How densely can fermions fill a Landau level with some angular momenta forbidden?

Fermions with three flavours occupy one Landau level of the infinite plane, with magnetic length 1, and m is a pair's relative angular momentum. We bound the greatest filling ν, in particles per flux quantum, at which (a) no pair has m = 1 or 4; (b) no pair has m = 1, 3 or 4.

Ceilings on ν are rounded up, and ratios come from the printed numbers.

The guiding centres Rⱼ have a structure factor s = ⟨|Σⱼ exp(ik·Rⱼ)|²⟩/N ≥ 0, averaged over angles and without the mean density's peak. Write x = k² and [f] = ∫s f exp(−x/2) dx. A particle has on average aₘ = 2ν − 2(−1)ᵐ + [Lₘ] ≥ 0 partners of relative angular momentum m, with Laguerre's Lₘ(x). Swapping a pair's flavours gives −(−1)ᵐ, so the SU(3) generators' structure factor, also nonnegative, has moments [Lₘ]′ = 16/3 − (4/3)aₘ for even m and −16/3 + (2/3)aₘ for odd m. A nonnegative function has a nonnegative moment, and adding amplitudes until only ν is left caps ν. Interval arithmetic proves each inequality for all x ≥ 0.

(a) a₁ = a₄ = 0. Laughlin's Π(zᵢ − zⱼ)³, in one flavour, reaches ν = 1/3.
W = (41/75)L₀ + 0.23L₁ + (13/75)L₂ − (1/30)L₃ + (13/150)L₄ = 301/300 − (247/300)x + (89/150)x²/2 − (47/150)x³/6 + (13/150)x⁴/24 ≥ 0
Y = 0.41L₀ + 0.21L₁ + 0.13L₂ + 0.05L₃ + 0.02L₄ = 0.82 − 0.7x + 0.4x²/2 − 0.13x³/6 + 0.02x⁴/24 ≥ 0

x | 0.5 | 1 | 2 | 2.9 | 4.8 | 7 | 11.7 | 15
W | 0.660 | 0.428 | 0.183 | 0.092 | 0.028 | 0.535 | 16.01 | 61.97
Y | 0.517 | 0.299 | 0.060 | 0.003 | 0.114 | 0.289 | 0.922 | 4.383

So 0 ≤ [W] + [Y]′ = 2.82 − (301/150)ν, and ν ≤ 1.4054.

(b) a₁ = a₃ = a₄ = 0. Laughlin's Π(zᵢ − zⱼ)⁵, in one flavour, reaches ν = 1/5.
W = (169/375)L₀ + (749/3000)L₁ + (1/6)L₂ + (49/600)L₃ + (77/1500)L₄ = 1 − (31/30)x + (2159/3000)x²/2 − 0.287x³/6 + (77/1500)x⁴/24 ≥ 0
Y = 0.338L₀ + 0.179L₁ + 0.125L₂ + 0.062L₃ + 0.025L₄ = 0.729 − 0.715x + 0.461x²/2 − 0.162x³/6 + 0.025x⁴/24 ≥ 0

x | 0.5 | 1 | 2.5 | 4 | 8.7 | 10.5 | 15
W | 0.567 | 0.281 | 0.002 | 0.110 | 0.001 | 0.447 | 13.31
Y | 0.426 | 0.219 | 0.001 | 0.096 | 0.143 | 0.040 | 3.476

So 0 ≤ [W] + [Y]′ = 1.992 − 2ν, and ν ≤ 0.9960.

Optimized ceilings on ν follow, first from the pair constraints up to a given m, and last with one group of them left out.

Constraints | (a) | (b) | Time
m ≤ 4 | 1.3741 | 0.9911 | 0.07 s
m ≤ 5 | 1.3741 | 0.9911 | 0.05 s
m ≤ 7 | 1.3138 | 0.9407 | 0.08 s
m ≤ 11 | 1.2931 | 0.9046 | 0.09 s
m ≤ 15 | 1.2927 | 0.9036 | 0.1 s
m ≤ 19 | 1.2924 | 0.9024 | 0.1 s
m ≤ 18 without aₘ ≥ 0 | 1.3332 | 0.9221 | –

So the greatest filling lies (a) between 1/3 and 1.2924, a ratio of 3.88; (b) between 1/5 and 0.9024, a ratio of 4.51. With pair constraints alone, the relaxations' optima begin with these uncertified amplitudes, where 0 means under 0.0005:

m | 0 | 1 | 2 | 3 | 4 | 5 | 6 | 7 | 8 | 9
(a) aₘ | 2.05 | 0 | 3.42 | 6.95 | 0 | 2.76 | 0 | 4.34 | 3.02 | 3.09
(b) aₘ | 2.46 | 0 | 0.43 | 0 | 0 | 8.03 | 3.66 | 3.74 | 0 | 0.23